Zero-range trimers of two identical ¹⁷⁴Yb bosons and one ³⁹K atom

Two identical ¹⁷⁴Yb bosons and one ³⁹K atom are at rest in the continuum, with orbital angular momentum L = 0. Units are such that ħ²/2m = 13/58 and 1. The ¹⁷⁴Yb–³⁹K pairs alone have zero-range s-wave forces, which act only while the third particle's wave number q is below Λ = 1. The scattering length is a = −30, −100, −3000, ∞, 5000, 100 or 20. Enclose the trimers' energies E = −B.

Bounds and ranges are rounded outwards (lower ends down, upper ends up), with λ rounded up. Percentage excesses and successive ratios come from the printed bounds.

Counting levels. Below the dimer threshold, the number of levels under −B equals the number of eigenvalues above 1 of the Skorniakov–Ter-Martirosian kernel K(q, q′) on 0 < q < Λ (Birman–Schwinger). With k = ħ²/2m, a pair ij and its spectator l have kinetic energy κp² + νq², where κ = kᵢ + kⱼ and ν = kₗ + kᵢkⱼ/κ, and d(q) is the pair's inverse scattering amplitude. Passing a particle k from a pair κ to a pair κ′ contributes w/(π sin φ) times the Legendre function Q₀(z) = artanh(1/z), where sin φ = k/√(κκ′) and w counts the exchanges:
¹⁷⁴Yb–³⁹K has κ = 71/58 and ν ≈ 0.4072, so d(q) = √(0.3327q² + (58/71)B) − 1/a;
w = 1 and sin φ ≈ 0.8169 give K ≈ 0.3897 Q₀[((71/58)q² + (71/58)q′² + B)/(2qq′)]/√(d(q) d(q′)).
These decimals are rounded, and everything is calculated from the unrounded κ, ν and sin φ.

Scale invariance. At B = 1/a = 0 and without the cut-off, K multiplies q^(is − 1/2) by 2w sinh(φs)/[s sin 2φ cosh(πs/2)]. At s = 0 and φ ≈ 0.95602 this becomes 2wφ/sin 2φ, which is at most λ = 2.03. It falls to 1 at s₀ ∈ [0.94388, 0.94389], so when every a is infinite there is an Efimov tower, with energy ratios tending to exp(2π/s₀) ≈ 778.0. Since Q₀ is positive and falls as B grows, Schur's test rules out levels below −B if d(q) ≥ λq√(ν/κ) for all q < Λ. Take a = 20, where the threshold is at B ≈ 0.003060. The worst q is Λ, so B ≤ κ(λΛ√(ν/κ) + 1/a)² − νΛ² ≤ 1.42.

Sharper tests. A trace of K² or K⁴ below 1 also excludes levels. For two-sided bounds, K is interpolated at n Gauss points on each of about 7 panels (more at shallower depths). Analyticity bounds the error in the Hilbert–Schmidt norm by a δ ∝ 3⁻ⁿ, and no eigenvalue moves by more. For the lowest level:
test | B ≥ | B ≤ | its excess over the best lower bound | time
Schur's test | – | 1.42 | 4956% | <0.01 s
tr K² < 1 | – | 0.0308 | 9.7% | 0.04 s
tr K⁴ < 1 | – | 0.028163 | 0.28% | 0.04 s
n = 7, δ ≈ 0.072 | 0.016 | 0.038 | 35% | 0.06 s
n = 10, δ ≈ 0.0027 | 0.0277 | 0.0284 | 1.1% | 0.05 s
n = 14, δ ≈ 3.3×10⁻⁵ | 0.028081 | 0.028090 | 0.016% | 0.06 s
n = 19, δ ≈ 1.4×10⁻⁷ | 0.02808560 | 0.02808568 | 0.00028% | 0.08 s
At that level K's largest eigenvalues in size are about 1.000, 0.241, 0.065, 0.020 and 0.007; all but the 1 are slack in the traces. As the depth below threshold shrinks, the three highest eigenvalues rise (uncertified; the trace runs over all, unrounded):
depth | first | second | third | tr K²
3 | 0.0383 | 0.00035 | 4.5×10⁻⁶ | 0.001465
0.3 | 0.3333 | 0.0286 | 0.00330 | 0.1119
0.03 | 0.9483 | 0.2171 | 0.0569 | 0.9499
0.003 | 1.635 | 0.5836 | 0.2070 | 3.064
0.0003 | 2.476 | 0.9665 | 0.3779 | 7.238
3×10⁻⁶ | 3.636 | 1.260 | 0.5126 | 15.12

The spectrum, with n = 19 (14 for the last column) and up to five levels. Depths are measured from the threshold.
a | threshold B | depths of the levels | any other is shallower than
−30 | 0 | [0.002817, 0.002818] | 4×10⁻¹²
−100 | 0 | [0.008170, 0.008171] | 4×10⁻¹²
−3000 | 0 | [0.01081, 0.01082]; [1.042×10⁻⁵, 1.043×10⁻⁵] | 4×10⁻¹²
∞ | 0 | [0.010914, 0.010915]; [1.3843×10⁻⁵, 1.3845×10⁻⁵]; [1.7793×10⁻⁸, 1.7795×10⁻⁸]; [2.2870×10⁻¹¹, 2.2873×10⁻¹¹] | 4×10⁻¹²
5000 | 4.897×10⁻⁸ | [0.01097, 0.01098]; [1.599×10⁻⁵, 1.600×10⁻⁵]; [9.500×10⁻⁸, 9.501×10⁻⁸] | 5×10⁻¹²
100 | 0.0001224 | [0.01377, 0.01378]; [0.0001155, 0.0001156] | 1×10⁻⁸
20 | 0.003060 | [0.02502, 0.02503]; [0.0002307, 0.0002308] | 3×10⁻⁷
At a = ∞ successive ratios lie in [788.2, 788.5], [777.9, 778.2] and [777.9, 778.1], against the limit of about 778.0. At a = −30, −100 and −3000 the trimer is Borromean, as no pair binds.